The three lowest ¹Pᵉ levels of C⁴⁺, with the repulsion screened at κ = 1.5

Two electrons move in continuous space around a fixed nucleus of charge 6. In atomic units,
H = p₁²/2 + p₂²/2 − 6/r₁ − 6/r₂ + exp(−1.5r₁₂)/r₁₂.
The ¹Pᵉ sector has L = 1, even parity and symmetry in the positions of 1 and 2. It has no s orbitals, so its continuum starts at E∞ = −4.5, the 2p energy of C⁵⁺. Enclose its lowest levels E₁ ≤ E₂ ≤ E₃, relative to the binding energies Bₖ = E∞ − Eₖ, taking the bound on E₄ from a homotopy.

Bounds and the final ranges are rounded outwards (lower ends down, upper ends up), but Ritz values along the path to the nearest. Gaps, shortfalls and margins come from the printed numbers, unless stated otherwise.

The start. Dropping exp(−1.5r₁₂)/r₁₂ leaves the hydrogenic H(0), whose lowest ¹Pᵉ levels are at least −6.5000 (2p3p), −5.6250 (2p4p), −5.2200 (2p5p), −5.0000 (2p6p), −4.8674 (2p7p), −4.7813 (2p8p), −4.7223 (2p9p), −4.6800 (2p10p), −4.6488 (2p11p) and −4.6250 (2p12p).

The homotopy. H(t) = H(0) + t × exp(−1.5r₁₂)/r₁₂ increases with t, so a lower bound on a level holds for all later t. Each step picks a t at which level j is still under the known bound ρ on level j + 1, and bounds level j by Temple's inequality, Eⱼ ≥ ⟨H⟩ − σ²/(ρ − ⟨H⟩), for a function of 107 terms with variance σ². It starts from H(0)'s level 6, and rounds each bound down:
t | known | ⟨H(t)⟩ | σ² | new
1 | E₆ ≥ −4.7813 | −4.86481 | 2.81e-6 | E₅ ≥ −4.8649
1 | E₅ ≥ −4.8649 | −4.99153 | 5.66e-4 | E₄ ≥ −4.996
So the index falls from 6 to 4, and that level's Ritz value at t = 1 is −4.9960.

The lowest Ritz values along the path, in the homotopy's space of 107 terms:
t | E₁ | E₂ | E₃ | E₄ | E₅
0 | −6.5000 | −5.6250 | −5.2200 | −5.0000 | −4.8673
0.25 | −6.4912 | −5.6215 | −5.2182 | −4.9990 | −4.8667
0.5 | −6.4826 | −5.6180 | −5.2165 | −4.9980 | −4.8661
0.75 | −6.4741 | −5.6146 | −5.2147 | −4.9970 | −4.8654
1 | −6.4657 | −5.6113 | −5.2130 | −4.9960 | −4.8648

Temple and Lehmann. Take the bound on E₄ as ρ = −4.996. No level lies between E₃ and ρ, so (H − E₃)(H + 4.996) ≥ 0. Any ψ with ⟨H⟩ < −4.996 and variance σ² then gives E₃ ≥ ⟨H⟩ − σ²/(−4.996 − ⟨H⟩). Temple's bound uses the third Rayleigh–Ritz function, and Lehmann's the function that maximizes the right-hand side, among
ψ = AP(Ω) exp(−3r₁ − 1.3r₂) + AP(Ω − 2) exp(−4.5r₁ − 4.5r₂) + (1 ↔ 2),
where wⱼ = xⱼ + iyⱼ, A = w₁z₂ − z₁w₂, and each P(n) is any polynomial of degree n in r₁, r₂, r₁₂ (absent for n < 0). The table gives the Ritz upper bound, that function's variance, the two lower bounds, and the gap from Lehmann to Ritz.
Ω | terms | Ritz | σ² | Temple | Lehmann | gap/B₃ | seconds
1 | 4 | −2.19 | 5.08 | – | – | – | 0.04
2 | 10 | −4.78 | 2.06 | – | – | – | 0.05
3 | 21 | −5.2069 | 0.0302 | −5.36 | −5.226 | 0.027 | 0.2
4 | 38 | −5.21294 | 6.39e-4 | −5.2159 | −5.21315 | 2.9e-4 | 0.3
5 | 63 | −5.213033 | 1.66e-5 | −5.213110 | −5.213055 | 3.1e-5 | 0.7
6 | 97 | −5.21303408 | 1.53e-6 | −5.2130412 | −5.2130381 | 5.6e-6 | 1
7 | 142 | −5.21303412 | 2.40e-7 | −5.2130353 | −5.21303473 | 8.6e-7 | 3
Up to Ω = 2 the Ritz value exceeds −4.996, so no lower bound is given. At Ω = 3, by the unrounded values, Lehmann gives up about 0.0035 in ⟨H⟩ to cut σ² from 0.0302 to 0.00457. Interval arithmetic certifies −5.21303473 ≤ E₃ ≤ −5.21303412, and the upper bound gives the scale B₃ ≈ 0.7130.

A certificate of 10 terms:
ψ = (1 − 1.693r₂ − 0.04766r₁₂ + 0.505r₂² + 0.01774r₁₂² + 0.09112r₂³ − 0.002716r₁₂³ − 0.02933r₂⁴ + 0.0001987r₂r₁₂³) A exp(−3r₁ − 1.3r₂) + (0.07969r₂r₁₂) A exp(−4.5r₁ − 4.5r₂) + (1 ↔ 2)
has ⟨H⟩ ≈ −5.212724 and σ² ≈ 1.37e-4. Subtracting 1.37e-4/0.216724 gives E₃ ≥ −5.21336, which is 4.6e-4 B₃ short of the upper bound. Refitting without each term in turn, with unrounded coefficients, multiplies the shortfall by 13, 17, 4.4, 6.2, 2.7, 4.7, 1.7, 72, 1.3, 1.1.

Uncertified moments of three trial functions for E₃, where a cusp is the mean logarithmic slope of ψ/A at contact:
function | Ritz, Ω = 3 | Lehmann, Ω = 3 | Ritz, Ω = 7
⟨r₁⟩ = ⟨r₂⟩ | 3.253 | 3.152 | 3.489
⟨r₁₂⟩ | 5.760 | 5.564 | 6.220
⟨1/r₁₂⟩ | 0.2237 | 0.2394 | 0.2044
cusp in r₁ (Kato's value: −3) | −3.095 | −3.012 | −3.000

Level 2. The lower bound on E₃, rounded down, now serves as ρ = −5.214, with
ψ = AP(Ω) exp(−3r₁ − 1.6r₂) + AP(Ω − 2) exp(−4.5r₁ − 4.5r₂) + (1 ↔ 2).
Ω | terms | Ritz | σ² | Temple | Lehmann | gap/B₂ | seconds
1 | 4 | −5.2 | 2.11 | – | – | – | 0.05
2 | 10 | −5.606 | 0.0217 | −5.662 | −5.622 | 0.014 | 0.06
3 | 21 | −5.611227 | 1.53e-4 | −5.61162 | −5.61135 | 1.1e-4 | 0.2
4 | 38 | −5.6112518 | 1.58e-5 | −5.611292 | −5.611271 | 1.7e-5 | 0.4
5 | 63 | −5.61125246 | 2.124e-6 | −5.6112579 | −5.6112559 | 3.1e-6 | 0.6
6 | 97 | −5.61125252 | 4.07e-7 | −5.6112536 | −5.61125319 | 6.0e-7 | 1
Up to Ω = 1 the Ritz value exceeds −5.214, so no lower bound is given. At Ω = 2, by the unrounded values, Lehmann gives up about 0.0035 in ⟨H⟩ to cut σ² from 0.0217 to 0.00712. So −5.61125319 ≤ E₂ ≤ −5.61125252, and the upper bound gives the scale B₂ ≈ 1.111.

A certificate of 9 terms:
ψ = (1 − 1.434r₂ − 0.13r₁₂ + 0.009411r₂r₁₂ + 0.04825r₁₂² + 0.1741r₂³ − 0.009585r₁₂³ + 0.0006543r₁₂⁴) A exp(−3r₁ − 1.6r₂) + (0.3196r₂r₁₂) A exp(−4.5r₁ − 4.5r₂) + (1 ↔ 2)
has ⟨H⟩ ≈ −5.611225 and σ² ≈ 7.61e-5. Subtracting 7.61e-5/0.397225 gives E₂ ≥ −5.61142, which is 1.5e-4 B₂ short of the upper bound. Refitted without each term in turn, the shortfall grows by factors of 200, 980, 5.4, 1.1, 2.7, 3100, 1.8, 1.3, 2.7.

What mattered for E₂. With the space at Ω = 5 restricted in one way at a time, the unrounded bounds lie this far from the unrounded Ritz value at Ω = 6, in units of B₂:
restriction | terms | Ritz above | Lehmann below
full space | 63 | 5.2e-8 | 3.0e-6
without exp(−4.5r₁ − 4.5r₂) | 56 | 2.3e-7 | 6.9e-6
no r₁₂ in P | 25 | 5.9e-5 | 0.0014
even powers of r₁₂ in P | 39 | 1.2e-5 | 6.0e-4
P linear in r₁₂ | 42 | 3.4e-6 | 1.8e-4
P quadratic in r₁₂ | 53 | 2.7e-7 | 1.9e-5

Level 1. The lower bound on E₂, rounded down, now serves as ρ = −5.612, with
ψ = AP(Ω) exp(−3r₁ − 2.2r₂) + AP(Ω − 2) exp(−4.5r₁ − 4.5r₂) + (1 ↔ 2).
Ω | terms | Ritz | σ² | Temple | Lehmann | gap/B₁ | seconds
0 | 1 | −6.087 | 2.22 | −10.8 | −10.8 | 2.4 | 0.03
1 | 4 | −6.4589 | 0.0461 | −6.514 | −6.476 | 0.0087 | 0.04
2 | 10 | −6.46565 | 4.29e-4 | −6.46616 | −6.46582 | 8.6e-5 | 0.07
3 | 21 | −6.465704 | 2.92e-5 | −6.465739 | −6.465719 | 7.6e-6 | 0.2
4 | 38 | −6.46570539 | 1.72e-6 | −6.4657075 | −6.4657068 | 7.2e-7 | 0.4
So −6.4657068 ≤ E₁ ≤ −6.46570539, and the upper bound gives the scale B₁ ≈ 1.966.

A certificate of 8 terms:
ψ = (1 + 0.81r₁ + 4.9r₂² − 0.61r₁r₂ + 0.79r₂r₁₂ + 0.59r₁r₁₂ − 0.25r₂r₁₂² + 0.089r₁₂³) A exp(−3r₁ − 2.2r₂) + (1 ↔ 2)
has ⟨H⟩ ≈ −6.464993 and σ² ≈ 7.35e-4. Subtracting 7.35e-4/0.852993 gives E₁ ≥ −6.46586, which is 7.9e-5 B₁ short of the upper bound. Refitted without each term in turn, the shortfall grows by factors of 1.4, 1.3, 590, 2.0, 3.9, 2.4, 1.7, 1.3.

Where the slack in E₁ is. By quadrature, each range of the larger distance holds these shares of the Ritz function's probability and variance:
max(r₁, r₂) | probability at Ω = 3 | σ² at Ω = 2 | σ² at Ω = 3
below 0.3 | < 0.1% | 0.9% | 2.0%
0.3 to 0.9 | 0.5% | 41.6% | 47.2%
0.9 to 2 | 41.0% | 32.4% | 34.8%
2 to 6 | 58.5% | 25.0% | 15.8%
above 6 | < 0.1% | 0.1% | 0.2%

What the starting level buys:
start at t = 0 | steps in t | E₄ ≥ | margin over E₃'s upper bound, in B₃
E₄ ≥ −5 | none | −5 | 0.30
E₅ ≥ −4.8674 | 1 | −4.9961 | 0.30
E₆ ≥ −4.7813 | 1, 1 | −4.996 | 0.30
E₇ ≥ −4.7223 | 1, 1, 1 | −4.996 | 0.30
E₈ ≥ −4.68 | 1, 1, 1, 1 | −4.996 | 0.30
E₉ ≥ −4.6488 | 1, 1, 1, 1, 1 | −4.996 | 0.30
E₁₀ ≥ −4.625 | 1, 1, 1, 1, 1, 1 | −4.996 | 0.30

What follows. One unit of energy is about 27.211 eV, and the approximate values come from the lower ends. The last 2 columns show how far each lower bound falls short of the best upper one, divided by that level's scale.
k | Bₖ | ≈ Bₖ in eV | H(0) | Lehmann
1 | 1.96570539 to 1.96570680 | 53.5 | 0.017 | 7.2e-7
2 | 1.11125252 to 1.11125319 | 30.2 | 0.012 | 6.0e-7
3 | 0.71303412 to 0.71303473 | 19.4 | 0.0098 | 8.6e-7
The fourth ¹Pᵉ level is bound by at most 0.50.